Chiral Rabi model with a Kerr term: lowest level of a sector

A doublet (σz = ±1, σ₊ = σ₋† = |↑⟩⟨↓|) couples to untruncated oscillators a and b. In units of a's quantum,
H = a†a + b†b + 0.25σz + 0.2a†²a² + 0.8(aσ₊ + a†σ₋) + 0.8(b†σ₊ + bσ₋).
Enclose the lowest energy E among the states that H connects to |0,0,↓⟩ (no quanta in a, none in b).

Bounds are rounded outwards (lower ones down, upper ones up). Gaps, misses and percentage errors come from the printed numbers.

aσ₊ annihilates |0,0,↓⟩, and b†σ₊ and a†σ₋ alternately generate |0,0,↓⟩, |0,1,↑⟩, |1,1,↓⟩, |1,2,↑⟩, |2,2,↓⟩, …. In this chain d(n) = ⟨n|H|n⟩ and β(n) = ⟨n−1|H|n⟩², counting sites from 0.
|j,j,↓⟩: d(2j) = j + j − 0.25 + 0.2j(j−1) = 0.2j² + 1.8j − 0.25, β(2j) = 0.64j.
|j,j+1,↑⟩: d(2j+1) = j + (j+1) + 0.25 + 0.2j(j−1) = 0.2j² + 1.8j + 1.25, β(2j+1) = 0.64(j+1).
Thus d = −0.25, 1.25, 1.75, 3.25, 4.15, 5.65, 6.95, 8.45, … and β = 0, 0.64, 0.64, 1.28, 1.28, 1.92, 1.92, 2.56, ….

For any weight q > 0, a link can lower the energy by at most qψ(n)² + (β/q)ψ(n−1)², by a completed square. So H ≥ diag R, with R(n) = d(n) − q(n) − β(n+1)/q(n+1) and q(0) = 0. The weights q(2j) = 2j and q(2j+1) = 1.6(j+1) give
R(2j) = 0.2j² + 1.8j − 0.25 − 2j − 0.4 = 0.2j² − 0.2j − 0.65,
R(2j+1) = 0.2j² + 1.8j + 1.25 − 1.6(j+1) − 0.32 = 0.2j² + 0.2j − 0.67.
So R = −0.65, −0.67, −0.65, −0.27, −0.25, … and E ≥ R(1) = −0.67.

Now keep sites 0 to 4 exact. For the tail, q(2j) = 1.6j and q(2j+1) = 1.6(j+1) give
R(2j) = 0.2j² + 1.8j − 0.25 − 1.6j − 0.4 = 0.2j² + 0.2j − 0.65,
R(2j+1) = 0.2j² + 1.8j + 1.25 − 1.6(j+1) − 0.4 = 0.2j² + 0.2j − 0.75.
Beyond site 4, R(n) ≥ R(5) = 0.45 ≥ x = −0.654, so there the pivots of H − x, eliminated inwards by p(n) = d(n) − x − β(n+1)/p(n+1), are at least q(n). From q(5) = 4.8, rounding down:
p(4): 4.804 − 1.92/4.8 → 4.404
p(3): 3.904 − 1.28/4.404 → 3.613
p(2): 2.404 − 1.28/3.613 → 2.049
p(1): 1.904 − 0.64/2.049 → 1.591
p(0): 0.404 − 0.64/1.591 → 0.001
All are positive, so E ≥ −0.654. The state ψ = (20, −10, 4, −1) has Σψ² = 517 and Σdψ² = −100 + 125 + 28 + 3.25 = 56.25, and the links subtract 2(200√0.64 + 40√0.64 + 4√1.28) ≥ 393.05, so ⟨H⟩ ≤ (56.25 − 393.05)/517 ≤ −0.651.

The coupling lowers the level by S = d(0) − E ≈ 0.402. Each row is a separate certificate, whose pivots keep more digits than the worked ones.
last site kept | lower (pivots) | upper (chain cut there) | gap/S | time
1 | −0.671 | −0.596 | 0.19 | 3 ms
2 | −0.654 | −0.643 | 0.027 | 3 ms
3 | −0.6529 | −0.6517 | 0.0030 | 4 ms
4 | −0.652510 | −0.652438 | 1.8e-4 | 4 ms
6 | −0.65249360 | −0.65249346 | 3.5e-7 | 4 ms
7 | −0.6524935591 | −0.6524935545 | 1.1e-8 | 5 ms

The bound −0.67 misses by 4.4% of S, of which 98.7% is ⟨R⟩ − R(1) and 1.3% the dropped squares. Uncertified, ⟨a†a⟩ ≈ 0.0331, ⟨b†b⟩ ≈ 0.231 and ⟨σz⟩ ≈ −0.603.

Second-order perturbation theory about site 0 gives −0.25 − 0.64/1.5 ≈ −0.6767, which is too low by 6.0% of S. Fourth order adds (0.64/1.5²)(0.64/1.5 − 0.64/2) ≈ 0.0303, and the sum, −0.6464, is too high by 1.5% of S.

With the couplings scaled by λ, new round weights, and the miss and S taken from each row's upper bound:
λ | bound from the least R | E | its miss/S
0.25 | −0.28200 | [−0.27656, −0.27655] | 21%
0.5 | −0.3780 | [−0.3549, −0.3548] | 22%
1.5 | −1.1500 | [−1.1113, −1.1112] | 4.5%
2 | −1.850 | [−1.708, −1.707] | 9.8%
3 | −3.530 | [−3.261, −3.260] | 9.0%